Zero-range trimers of two identical ¹⁶⁸Er bosons and one ⁵³Cr atom

Two identical ¹⁶⁸Er bosons and one ⁵³Cr atom are at rest in the continuum, with orbital angular momentum L = 0. Units are such that ħ²/2m = 53/168 and 1. The ¹⁶⁸Er–⁵³Cr pairs alone have zero-range s-wave forces, which act only while the third particle's wave number q is below Λ = 1. The scattering length is a = −30, −100, −3000, ∞, 1000, 300 or 20. Enclose the trimers' energies E = −B.

Bounds and ranges are rounded outwards (lower ends down, upper ends up), with λ rounded up. Percentage excesses and successive ratios come from the printed bounds.

Counting levels. Below the dimer threshold, the number of levels under −B equals the number of eigenvalues above 1 of the Skorniakov–Ter-Martirosian kernel K(q, q′) on 0 < q < Λ (Birman–Schwinger). With k = ħ²/2m, a pair ij and its spectator l have kinetic energy κp² + νq², where κ = kᵢ + kⱼ and ν = kₗ + kᵢkⱼ/κ, and d(q) is the pair's inverse scattering amplitude. Passing a particle k from a pair κ to a pair κ′ contributes w/(π sin φ) times the Legendre function Q₀(z) = artanh(1/z), where sin φ = k/√(κκ′) and w counts the exchanges:
¹⁶⁸Er–⁵³Cr has κ = 221/168 and ν ≈ 0.5553, so d(q) = √(0.4221q² + 0.7602B) − 1/a;
w = 1 and sin φ ≈ 0.7602 give K ≈ 0.4187 Q₀[((221/168)q² + (221/168)q′² + B)/(2qq′)]/√(d(q) d(q′)).
These decimals are rounded, and everything is calculated from the unrounded κ, ν and sin φ.

Scale invariance. At B = 1/a = 0 and without the cut-off, K multiplies q^(is − 1/2) by 2w sinh(φs)/[s sin 2φ cosh(πs/2)]. At s = 0 and φ ≈ 0.86359 this becomes 2wφ/sin 2φ, which is at most λ = 1.749. It falls to 1 at s₀ ∈ [0.79624, 0.79625], so when every a is infinite there is an Efimov tower, with energy ratios tending to exp(2π/s₀) ≈ 2673. Since Q₀ is positive and falls as B grows, Schur's test rules out levels below −B if d(q) ≥ λq√(ν/κ) for all q < Λ. Take a = ∞. The worst q is Λ, so B ≤ κ(λΛ√(ν/κ) + 1/a)² − νΛ² ≤ 1.15.

Sharper tests. A trace of K² or K⁴ below 1 also excludes levels. For two-sided bounds, K is interpolated at n Gauss points on each of about 8 panels (more at shallower depths). Analyticity bounds the error in the Hilbert–Schmidt norm by a δ ∝ 3⁻ⁿ, and no eigenvalue moves by more. For the lowest level:
test | B ≥ | B ≤ | its excess over the best lower bound | time
Schur's test | – | 1.15 | 24211% | <0.01 s
tr K² < 1 | – | 0.00720 | 52% | 0.04 s
tr K⁴ < 1 | – | 0.0048699 | 2.9% | 0.05 s
n = 7, δ ≈ 0.12 | 0.00017 | 0.015 | 217% | 0.09 s
n = 10, δ ≈ 0.0043 | 0.00451 | 0.00496 | 4.9% | 0.09 s
n = 14, δ ≈ 5.3×10⁻⁵ | 0.004727 | 0.004734 | 0.075% | 0.1 s
n = 19, δ ≈ 2.2×10⁻⁷ | 0.004730432 | 0.004730476 | 0.00093% | 0.1 s
At that level K's largest eigenvalues in size are about 1.000, 0.344, 0.120, 0.045 and 0.018; all but the 1 are slack in the traces. As the depth below threshold shrinks, the three highest eigenvalues rise (uncertified; the trace runs over all, unrounded):
depth | first | second | third | tr K²
0.5 | 0.2164 | 0.0133 | 0.00109 | 0.04702
0.05 | 0.6408 | 0.1265 | 0.0286 | 0.4275
0.005 | 0.9932 | 0.3388 | 0.1172 | 1.117
0.0005 | 1.219 | 0.5658 | 0.2489 | 1.886
5×10⁻⁵ | 1.363 | 0.7676 | 0.3972 | 2.666
5×10⁻⁷ | 1.522 | 1.070 | 0.6825 | 4.231
5×10⁻⁹ | 1.601 | 1.265 | 0.9156 | 5.795

The spectrum, with n = 19 (14 for the last column) and up to five levels. Depths are measured from the threshold.
a | threshold B | depths of the levels | any other is shallower than
−30 | 0 | none found | 6×10⁻¹²
−100 | 0 | [0.002682, 0.002683] | 6×10⁻¹²
−3000 | 0 | [0.004656, 0.004657]; [5.087×10⁻⁷, 5.089×10⁻⁷] | 6×10⁻¹²
∞ | 0 | [0.0047304, 0.0047305]; [1.7620×10⁻⁶, 1.7622×10⁻⁶]; [6.5917×10⁻¹⁰, 6.5923×10⁻¹⁰] | 6×10⁻¹²
1000 | 1.315×10⁻⁶ | [0.004952, 0.004953]; [6.449×10⁻⁶, 6.450×10⁻⁶]; [5.177×10⁻⁹, 5.179×10⁻⁹] | 1×10⁻¹⁰
300 | 1.462×10⁻⁵ | [0.005473, 0.005475]; [1.763×10⁻⁵, 1.764×10⁻⁵] | 1×10⁻⁹
20 | 0.003289 | [0.01619, 0.01620]; [1.255×10⁻⁵, 1.256×10⁻⁵] | 3×10⁻⁷
At a = ∞ successive ratios lie in [2684, 2685] and [2672, 2674], against the limit of about 2673. At a = −100 and −3000 the trimer is Borromean, as no pair binds.